Density-matrix bounds for carbodiimide (HNCNH) as the C–N1 bond stretches, (8e, 7o)

The model geometry is C2, with these bond lengths in Å: each C–N 1.22; N1–H1, N2–H2 0.99. Angles: N1–C–N2 180°, H1–N1–C 126°. Dihedral: H1–N1–N2–H2 −98°. From there C–N1 is set to r = 1.22, 1.5, 1.8, 2.1, 2.4 and 3 Å, the pieces moving rigidly. At each point H is the Coulomb Hamiltonian of 8 electrons in the 7 natural orbitals of a singlet CASSCF/cc-pVDZ solution, with 7 inner orbitals kept full. This finite model is defined by its integrals in double precision, and its lower bounds say nothing about the continuum.

Orbitals at 1.22 Å (main atomic weights):
1: π(C–N2); N2 2p 52%, C 2p 29%
2: σ(C–N1); N1 2p 58%, C 2p 25%
3: mixed; N1 2p 63%, N2 2p 17%
4: π(C–N2); N2 2p 65%, C 2p 18%
5: π*(C–N); C 2p 54%, N1 2p 29%
6: π*(C–N); C 2p 55%, N2 2p 29%
7: σ*(C–N1); C 2s 35%, N1 2p 17%, N1 2s 12%, non-valence 26%

E(r) is H's lowest singlet eigenvalue, in millihartree (mEh) from −147.905 hartree. The correlation energy will mean its depth below the restricted Hartree–Fock solution of H that is reached from Φ, the closed-shell determinant of these orbitals with most weight in that state. How do the lower bounds hold up along this path, and do MP2 or coupled cluster fall below them?

Energy bounds are rounded outwards (lower ones down, upper ones up), and MP2, CCSD and CCSD(T) energies towards E. The bounds' gaps, and the percentages that follow, come from the printed numbers.

⟨H⟩ is linear in the one- and two-electron density matrices (the moments), so its minimum under conditions that every state obeys is a lower bound, here certified in interval arithmetic. The minimizing moments are called the optimum. With annihilators a, occupations n = a†a and their total N, ⟨B†B⟩ ≥ 0 for any linear combination B of monomials aa (D), a†a† (Q) or a†a (G). For aaa (T1) or a†aa (T2), the three-electron terms cancel in ⟨B†B + BB†⟩ ≥ 0. The moments are spin-invariant, and obey the sum rules ⟨X(N − 8)⟩ = ⟨XS_z⟩ = 0 for X = 1 or a†a.

Full CI gives the trial state Ψ, which is numerically exact, so the gaps below are the lower bounds' own slack.
r | natural occupations | weight of Φ | correlation energy | E ≤
1.22 Å | 1.98 1.98 1.96 1.95 0.06 0.06 0.02 | 0.94 | 91.7 | −92.398
1.5 Å | 1.98 1.96 1.94 1.92 0.10 0.06 0.05 | 0.90 | 122 | −32.295
1.8 Å | 1.97 1.93 1.91 1.88 0.14 0.10 0.07 | 0.86 | 130 | 57.72
2.1 Å | 1.95 1.93 1.91 1.85 0.16 0.12 0.07 | 0.83 | 101 | 106.45
2.4 Å | 1.98 1.94 1.94 1.50 0.50 0.07 0.06 | 0.70 | 101 | 105.438
3 Å | 1.99 1.95 1.94 1.12 0.88 0.07 0.06 | 0.53 | 109 | 92.333

Lower bounds, with each gap as a share of the correlation energy:
r | DQ | DQG | DQG+T1 | DQG+T1+T2
1.22 Å | −313 (241%) | −98.77 (6.9%) | −95.37 (3.2%) | −92.761 (0.40%)
1.5 Å | −359 (268%) | −45.01 (10%) | −37.11 (3.9%) | −33.287 (0.81%)
1.8 Å | −438 (381%) | 35.7 (17%) | 48.86 (6.8%) | 55.45 (1.7%)
2.1 Å | −571 (671%) | 76.4 (30%) | 94.14 (12%) | 103.76 (2.7%)
2.4 Å | −644 (742%) | 90.70 (15%) | 99.68 (5.7%) | 104.266 (1.2%)
3 Å | −723 (748%) | 83.16 (8.4%) | 88.95 (3.1%) | 91.561 (0.71%)
mean seconds | 0.3 | 0.5 | 1.1 | 8.7

Next is the DQG optimum, uncertified. An eigenvalue is the least value of a condition's mean square over B with coefficients of norm 1 (– if above −10⁻⁵). At 2.1 Å, 2.4 Å and 3 Å another singlet is so close that the optimum may resemble a mixture of states.
r | DQG gap | largest difference from Ψ's occupations | T1 eigenvalue | T2 eigenvalue | gap closed by T1
1.22 Å | 6.372 | 0.0072 | −0.0046 | −0.0070 | 53%
1.5 Å | 12.715 | 0.014 | −0.013 | −0.018 | 62%
1.8 Å | 22.02 | 0.033 | −0.022 | −0.030 | 60%
2.1 Å | 30.05 | 0.10 | −0.033 | −0.049 | 59%
2.4 Å | 14.738 | 0.041 | −0.021 | −0.029 | 61%
3 Å | 9.173 | 0.022 | −0.017 | −0.024 | 63%

At 1.22 Å, Ψ has the leading weights |2222000⟩ 0.937, |2220020⟩ 0.011, |2202200⟩ 0.011 (digits are occupations of that point's natural orbitals, in order). The DQG optimum violates T1, for example on orbitals 2 [σ(C–N1)], 3 [mixed], 5, 6 [π*(C–N)] and 7 [σ*(C–N1)]. Take B₁ = a₇↑a₆↑a₃↑, B₂ = a₇↑a₅↑a₂↑ and B₃ = a₇↑a₆↑a₂↑ (braces are anticommutators).
rounded mean of | Ψ | DQG
{B₁†, B₁} = n₃↑n₆↑n₇↑ + (1−n₃↑)(1−n₆↑)(1−n₇↑) = 1 − n₃↑ − n₆↑ − n₇↑ + n₃↑n₆↑ + n₃↑n₇↑ + n₆↑n₇↑ | 0.0158 | 0.0175
{B₂†, B₂} = n₂↑n₅↑n₇↑ + (1−n₂↑)(1−n₅↑)(1−n₇↑) | 0.0038 | 0.0045
{B₃†, B₃} = n₂↑n₆↑n₇↑ + (1−n₂↑)(1−n₆↑)(1−n₇↑) | 0.0013 | 0.0006
{B₁†, B₂} = [n₇↑ + (1−n₇↑)]a†₃↑a†₆↑a₅↑a₂↑ = a†₃↑a†₆↑a₅↑a₂↑ | −0.0059 | −0.0073
{B₁†, B₃} = [n₆↑n₇↑ − (1−n₆↑)(1−n₇↑)]a†₃↑a₂↑ = −(1 − n₆↑ − n₇↑)a†₃↑a₂↑ | −0.0001 | 0.0001
{B₂†, B₃} = [n₂↑n₇↑ − (1−n₂↑)(1−n₇↑)]a†₅↑a₆↑ = −(1 − n₂↑ − n₇↑)a†₅↑a₆↑ | −0.0009 | −0.0018
For B = B₁ + 2B₂ + 3B₃, the last column gives ⟨B†B + BB†⟩ = 0.0175 + 4×0.0045 + 9×0.0006 − 4×0.0073 + 6×0.0001 − 12×0.0018 = −0.0093, against 0.0077 in Ψ. Alone, this 3×3 block gives E ≥ −98.74, closing 0.5% of the gap.

That optimum also violates T2, for example on orbitals 2 [σ(C–N1)], 3 [mixed], 5 [π*(C–N)] and 7 [σ*(C–N1)]. Take B₁ = a†₂↓a₇↑a₃↑ and B₂ = a†₇↓a₇↑a₅↑.
rounded mean of | Ψ | DQG
{B₁†, B₁} = (1−n₂↓)n₃↑n₇↑ + n₂↓(1−n₃↑)(1−n₇↑) = n₂↓ − n₂↓n₃↑ − n₂↓n₇↑ + n₃↑n₇↑ | 0.0189 | 0.0223
{B₂†, B₂} = n₅↑n₇↑(1−n₇↓) + (1−n₅↑)(1−n₇↑)n₇↓ | 0.0042 | 0.0011
{B₁†, B₂} = [n₇↑ + (1−n₇↑)]a†₃↑a†₇↓a₅↑a₂↓ = a†₃↑a†₇↓a₅↑a₂↓ | −0.0053 | −0.0061
In the last column the cross term's size exceeds the Cauchy–Schwarz limit √(0.0223×0.0011) = 0.0050. For B = B₁ + 3B₂, ⟨B†B + BB†⟩ = 0.0223 + 9×0.0011 − 6×0.0061 = −0.0044, against 0.0249 in Ψ. Alone, this 2×2 block gains next to nothing.

At 2.1 Å, where the DQG gap is largest in mEh, Ψ has the leading weights |2222000⟩ 0.832, |2211110⟩ 0.044, |2220200⟩ 0.042. The DQG optimum violates T2, for example on orbitals 1, 2 [π(C–N2)], 4 [N1 2p], 6 [π*(C–N)] and 7 [π*(C–N2)]. Take B₁ = a†₂↑a₄↑a₁↑ and B₂ = a†₇↑a₆↑a₄↑.
rounded mean of | Ψ | DQG
{B₁†, B₁} = n₁↑(1−n₂↑)n₄↑ + (1−n₁↑)n₂↑(1−n₄↑) = n₂↑ − n₁↑n₂↑ + n₁↑n₄↑ − n₂↑n₄↑ | 0.028 | 0.046
{B₂†, B₂} = n₄↑n₆↑(1−n₇↑) + (1−n₄↑)(1−n₆↑)n₇↑ | 0.027 | −0.004
{B₁†, B₂} = −[n₄↑ + (1−n₄↑)]a†₁↑a†₇↑a₆↑a₂↑ = −a†₁↑a†₇↑a₆↑a₂↑ | 0.019 | 0.026
The last column's −0.004 for B₂ is already impossible, and the cross term makes it worse. For B = B₁ − 2B₂, ⟨B†B + BB†⟩ = 0.046 − 4×0.004 − 4×0.026 = −0.074, against 0.060 in Ψ. Alone, this 2×2 block gives E ≥ 76.7, closing 1.0% of the gap.

That optimum also violates T1, for example on orbitals 3 [σ(C–N1)], 5 [σ*(C–N1)] and 7 [π*(C–N2)]. For B = a₇↑a₅↑a₃↑, {B†, B} = n₃↑n₅↑n₇↑ + (1−n₃↑)(1−n₅↑)(1−n₇↑) = 1 − n₃↑ − n₅↑ − n₇↑ + n₃↑n₅↑ + n₃↑n₇↑ + n₅↑n₇↑ has the mean 0.010 in Ψ, but −0.014 in that optimum. Alone, this inequality gives E ≥ 76.6, closing 0.7% of the gap.

At 3 Å, Ψ has the leading weights |2222000⟩ 0.526, |2220200⟩ 0.412, |2112011⟩ 0.012. The DQG optimum violates T1, for example on orbitals 1 [on C], 2 [π(C–N2)] and 7 [π*(C–N2)]. Take B₁ = a₇↑a₁↓a₁↑ and B₂ = a₇↑a₂↓a₂↑.
rounded mean of | Ψ | DQG
{B₁†, B₁} = n₁↑n₁↓n₇↑ + (1−n₁↑)(1−n₁↓)(1−n₇↑) = 1 − n₁↑ − n₁↓ − n₇↑ + n₁↑n₁↓ + n₁↑n₇↑ + n₁↓n₇↑ | 0.029 | 0.022
{B₂†, B₂} = n₂↑n₂↓n₇↑ + (1−n₂↑)(1−n₂↓)(1−n₇↑) | 0.005 | 0.000
{B₁†, B₂} = [n₇↑ + (1−n₇↑)]a†₁↑a†₁↓a₂↓a₂↑ = a†₁↑a†₁↓a₂↓a₂↑ | 0.008 | 0.014
In the last column B₂ has a mean square of about zero, which by Cauchy–Schwarz leaves no room for such a cross term. For B = B₁ − 2B₂, ⟨B†B + BB†⟩ = 0.022 + 4×0.000 − 4×0.014 = −0.034, against 0.017 in Ψ. Alone, this 2×2 block, the better of two tried, gives E ≥ 83.73, closing 6.2% of the gap.

MP2, CCSD (iterated from the CISD amplitudes) and CCSD(T) are floating-point values for the same H, on the restricted Hartree–Fock solution that Φ relaxes to. A – means that the method was not run, the reference being too poor, or did not converge.
r | HOMO–LUMO gap (hartree) | MP2 | CCSD | CCSD(T)
1.22 Å | 0.73 | −74.3 | −89.3 | −91.82
1.5 Å | 0.58 | −3.6 | −27.7 | −31.02
1.8 Å | 0.51 | 105.3 | 65.9 | 60.6
2.1 Å | 0.54 | 143.8 | 111.8 | 108.07
2.4 Å | 0.52 | 140.2 | 108.8 | 106.16
3 Å | 0.51 | 136.8 | – | –
All the values shown lie above the upper bounds, and so above E.

One point's lower bound and another's upper bound enclose E(3 Å) − E(1.22 Å), which the trial energies put at 184.731.
conditions | at least | at most | width over that
DQG | 83.16 − (−92.398) = 175.558 | 92.333 − (−98.77) = 191.103 | 8.4%
DQG+T1 | 88.95 − (−92.398) = 181.348 | 92.333 − (−95.37) = 187.703 | 3.4%
DQG+T1+T2 | 91.561 − (−92.398) = 183.959 | 92.333 − (−92.761) = 185.094 | 0.61%
DQG proves that 1.22 Å is the lowest of these points in this orbital space, whereas DQ cannot rule out 1.5 Å, 1.8 Å, 2.1 Å, 2.4 Å or 3 Å.